Closed-walk bounds for the Kitaev model on a partly bond-decorated hyperhoneycomb lattice, K = (1, 1)

Spins 1/2, with their three Pauli matrices Γ, sit on the infinite hyperhoneycomb lattice with an extra site on each bond of one kind. Its 3D cell has eight sites (A1 to A4, B1 to B4), and B4(0,1,0) is B4 shifted by (0,1,0) cells. Each cell's ten bonds form two symmetry classes:
class 1, K₁ = 1: A1–A3, A2–A4 (original bonds, making dimers)
class 2, K₂ = 1: A1–B1, A1–B4(0,1,0), A2–B1, A2–B4, A3–B2, A3–B3(0,0,1), A4–B2(1,0,−1), A4–B3 (making chains)
A site uses a different Γ for each of its bonds in H = Σ K ΓᵢΓⱼ. Bound the ground-state energy per site, e, without assuming a flux sector.

Bounds are rounded outwards (lower ones down, upper ones up). Gaps come from the printed bounds.

Kitaev's mapping turns H into free Majorana fermions with conserved bond signs uᵢⱼ = −uⱼᵢ = ±1. For the best signs, e = −⟨|ε|⟩/2, averaged over the eigenvalues ε of Mᵢⱼ = iKuᵢⱼ. Row sums show |ε| ≤ 3. The moments μₙ = ⟨εⁿ⟩ count closed walks, and odd loops cancel against their reverses. Let w₁, w₂ be the mean product of iu around these loops, from −1 (π flux) to 1:
w₁: A1–A3–B3(0,0,1)–A4(0,0,1)–B2(1,0,0)–A3(1,0,0)–A1(1,0,0)–B1(1,0,0)–A2(1,0,0)–A4(1,0,0)–B3(1,0,0)–A3(1,0,−1)–B2(1,0,−1)–A4–A2–B1, four 16-site loops a cell
w₂: A1–B1–A2–A4–B2(1,0,−1)–A3(1,0,−1)–B3(1,0,0)–A4(1,0,0)–A2(1,0,0)–B1(1,0,0)–A1(1,0,0)–B4(1,1,0)–A2(1,1,0)–A4(1,1,0)–B3(1,1,0)–A3(1,1,−1)–B2(1,1,−1)–A4(0,1,0)–A2(0,1,0)–B4(0,1,0), two 20-site loops a cell
With ΣK² = 3 at A1 and 2 at B1,
  μ₂ = 5/2
  μ₄ = 21/2
  μ₆ = 101/2
  μ₈ = 517/2
  μ₁₀ = 2745/2
  μ₁₂ = 14937/2
  μ₁₄ = 82745/2
  μ₁₆ = 464677/2 + 16w₁
  μ₁₈ = 2637893/2 + 468w₁
  μ₂₀ = 15107121/2 + 7980w₁ + 10w₂

Cauchy–Schwarz gives e ≥ −√μ₂/2 ≥ −0.7906. An even polynomial that touches t = |ε| from above at 1 and 2 uses more:
  44 + 75t² − 12t⁴ + t⁶ − 108t = (t − 1)²(t − 2)²(11 + 6t + t²) ≥ 0.
Averaging gives 108⟨|ε|⟩ ≤ 156 for any flux. So e ≥ −13/18 > −0.7223.

For a trial sector, take u = 1 along each bond as listed, but −1 on A1–B1 and A3(0,0,1)–B2(0,0,1), repeated by (1,1,−2), (1,0,0) and (0,1,0). Then w₁ = −1 and w₂ = 1, and this sector has μ₄ = 21/2 and μ₆ = 101/2. Hölder's inequality gives e ≤ −√(μ₂³/μ₄)/2 ≤ −0.6099, and polynomials under |ε| of degree 8, 12, 16, 20 and 32 give −0.6605, −0.6756, −0.6829, −0.6857 and −0.6890. An uncertified band sum is −0.6917.

Any even polynomial above |ε| on [0, 3] bounds e from below once every loop is given its worst flux. A linear program picks one of each degree, and Sturm's theorem checks it. The last two columns describe the uncertified optimum, and unlike the others use that two loops' signs can fix a third's.
degree | loop types | e ≥ | relative gap to −0.6890 | touches at t | w₁, w₂
2 | 0 | −0.7906 | 15% | 1.6 | –
4 | 0 | −0.7544 | 9.5% | 1.4, 3.0 | –
6 | 0 | −0.7171 | 4.1% | 0.9, 2.2 | –
8 | 0 | −0.7124 | 3.4% | 0.8, 2.1, 3.0 | –
10 | 0 | −0.7039 | 2.2% | 0.6, 1.7, 2.4 | –
12 | 0 | −0.7024 | 1.9% | 0.6, 1.6, 2.3, 3.0 | –
14 | 0 | −0.6989 | 1.4% | 0.5, 1.3, 2.0, 2.4 | –
16 | 1 | −0.6984 | 1.4% | 0.4, 1.3, 2.0, 2.4, 3.0 | −1
18 | 1 | −0.6966 | 1.1% | 0.4, 1.1, 1.7, 2.1, 2.4 | −0.93
20 | 2 | −0.6963 | 1.1% | 0.4, 1.0, 1.6, 2.1, 2.4, 3.0 | −1.00, 1.00

The best lower bound is the table's entry for degree 20, from a separate polynomial that isn't printed. So −0.6963 ≤ e ≤ −0.6890. The 0.0073 between the bounds is too wide for this energy argument to fix the sign of w₁ or w₂.